Barta and Temple with polynomials for a quartic potential in a ball

A particle in the unit ball, with ψ = 0 on the boundary, has H = −∇² + V with V = −12r⁴ (ħ²/2m = 1). E₀ is its lowest energy. Enclose E₀.

Bounds are rounded outwards (lower ones down, upper ones up), the second level without V is rounded down, and energy variances are rounded up. Gaps and percentages come from the rounded numbers as printed.

The ground state has no node, so work among radial states. Here ∇²ψ = ψ″ + 2ψ′/r, with weight r².

If ψ > 0 inside, Barta's inequality gives E₀ ≥ inf U, where U = Hψ/ψ.

For ψ = (1 − r²)(1 − r²/3) = 1 − 4r²/3 + r⁴/3, Hψ = 8 − 20r²/3 − 12r⁴ + 16r⁶ − 4r⁸, and
  (1 − r)(1 + r)(3 − r²)(U − 8) = 12r² − 44r⁴ + 48r⁶ − 12r⁸ = r²(r² − 1/2)²(47/2 − 12r²) + (25/2)r²(r² − 7/10)² ≥ 0
so E₀ ≥ 8.

Without V the second level of this sector is 4π² > 39. As
  V + 12 = 12 − 12r⁴ = (1 − r²)(12 + 12r²) ≥ 0
H's second level is E₁ ≥ 39 − 12 = 27 = ρ. If E₁ ≥ ρ, then (H − E₀)(H − ρ) ≥ 0, so a state of mean energy η < ρ and variance σ² gives Temple's bounds η − σ²/(ρ − η) ≤ E₀ ≤ η.

For ψ = 1 − 11r²/8 + 3r⁴/8, (H − 8)ψ = 1/4 + 7r²/2 − 15r⁴ + 33r⁶/2 − 9r⁸/2. Averaging over the normalized measure, ⟨rⁿ⟩ = 3/(n + 3). Then
  ‖ψ‖² = ⟨1 − 11r²/4 + 169r⁴/64 − 33r⁶/32 + 9r⁸/64⟩ = 1 − 33/20 + 507/448 − 11/32 + 27/704 = 543/3080
  (ψ, (H − 8)ψ) = ⟨1/4 + 101r²/32 − 631r⁴/32 + 615r⁶/16 − 525r⁸/16 + 99r¹⁰/8 − 27r¹²/16⟩ = 1/4 + 303/160 − 1893/224 + 205/16 − 1575/176 + 297/104 − 27/80 = 5987/80080
  ‖(H − 8)ψ‖² = ⟨1/16 + 7r²/4 + 19r⁴/4 − 387r⁶/4 + 1353r⁸/4 − 1053r¹⁰/2 + 1629r¹²/4 − 297r¹⁴/2 + 81r¹⁶/4⟩ = 1/16 + 21/20 + 57/28 − 129/4 + 369/4 − 243/2 + 1629/20 − 891/34 + 243/76 = 3245/36176
so η = 8 + (5987/80080)/(543/3080) = 118931/14118 and σ² = (3245/36176)/(543/3080) − (5987/14118)² < 0.329. Thus E₀ ≥ 118931/14118 − 0.329/(27 − 118931/14118) > 8.4063.

So 8.4063 ≤ E₀ ≤ 8.4241, a gap of 0.18% of the kinetic energy (9.95). Numerically (uncertified) E₀ ≈ 8.42284. On the same scale the lower bounds 8.0000 and 8.4063 miss it by 4.2% and 0.17%, and the upper by 0.013%.